Sharing out the kinetic energy in H₄³⁺ as a centred triangle

Nucleus 1 (charge 1) is at (0,0,0); nuclei 2–4 (charge 1) are at height z = 0, 2.5 from the z axis, at azimuths 0°, 120° and 240°. They are held fixed. An electron in ℝ³, at distances r₁, …, r₄ from them, has H = −½Δ − 1/r₁ − 1/r₂ − 1/r₃ − 1/r₄ in atomic units. How well do fragments of fewer than 4 nuclei bound its ground energy E from below?

Bounds are rounded outwards (lower ones down, upper ones up). Gaps, and the percentages of them closed, come from the printed bounds.

The point group D₃h makes the sites within {2–4} equivalent. The distances are
site | to 1 | to 2 | to 3 | to 4
1 | 0 | 2.5 | 2.5 | 2.5
2 | 2.5 | 0 | 4.33 | 4.33

If H is an average of Hamiltonians with charges on fewer sites, E is at least the average of their ground energies, since H's ground state is a trial state for each of these fragments. If each fragment's weight is shared among its images under D₃h, it's enough to match the total charges 1 on {1} and 3 on {2–4}. Single atoms do best with charge 4 each and the weights 1/4 and 3/4, which gives E ≥ −8. For more sites, a search with linear programs picks weights, and charges in steps of 0.25. Pairs are certified in spheroidal coordinates, larger fragments by Birman–Schwinger.

With nearest-neighbour pairs:
−½Δ − 1/r₁ − 3/r₂ (sites 2.5 apart) ≥ −4.901, weight 1
Its images average to H, so E ≥ −4.901.

With all pairs:
−½Δ − 2/r₁ − 2/r₂ (sites 2.5 apart) ≥ −2.898, weight 1/2
−½Δ − 2/r₂ − 2/r₃ (sites 4.33 apart) ≥ −2.469, weight 1/2
The charges add up: (1/2)(2) = 1 on {1}; (1/2)(2) + (1/2)(4) = 3 on {2–4}. So E ≥ −(1/2)(2.898) − (1/2)(2.469) ≥ −2.684.

With triples:
−½Δ − 1.25/r₁ − 1.25/r₂ − 1.25/r₃ (sites 2.5, 2.5, 4.33 apart) ≥ −1.853, weight 3/10
−½Δ − 1.25/r₁ − 1.5/r₂ − 1.5/r₃ ≥ −2.136, weight 1/2
−½Δ − 1.25/r₂ − 1.25/r₃ − 1.25/r₄ (sites 4.33, 4.33, 4.33 apart) ≥ −1.427, weight 1/5
The charges add up: (3/10)(1.25) + (1/2)(1.25) = 1 on {1}; (3/10)(2.5) + (1/2)(3) + (1/5)(3.75) = 3 on {2–4}. So E ≥ −(3/10)(1.853) − (1/2)(2.136) − (1/5)(1.427) ≥ −1.910.

All 4 nuclei together, with 20 Sturmian shells each, give −1.7184 ≤ E ≤ −1.7170 in 2.0 s. Gaps are measured from −1.7170.
fragments | site sets tried | lower | gap/(−E) | previous gap closed | added time
atoms | 2 | −8 | 366% | – | –
nearest-neighbour pairs | 1 | −4.901 | 185% | 49% | 0.2 s
all pairs | 2 | −2.684 | 56% | 70% | 80 ms
triples | 2 | −1.910 | 11% | 80% | 6.8 s

By weight, the chosen pairs are 3.42 apart, against 3.42 over all 6 pairs. Searching again without one pair and its equivalents takes −2.684 to −4.901 for {2,3} and −3.473 for {1,2}. The pair bound lets each fragment choose its own state, with these uncertified moments:
state | ⟨−½Δ⟩ | ⟨1/r⟩ at 1 | ⟨1/r⟩ at 2–4
{1,2}, charges 2, 2 | 1.77 | 1.17 | 1.17
{2,3}, charges 2, 2 | 1.97 | – | 1.11
all 4 | 0.55 | 0.983 | 0.429
On average they pay 1.87 of kinetic energy for 4.55 of attraction, where the real state pays 0.55 for 2.3.

The nuclei repel by at least 1.892, so the −1.910 from triples, unlike the atoms' bound, puts this geometry above −0.5, the energy of hydrogen and 3 distant bare nuclei.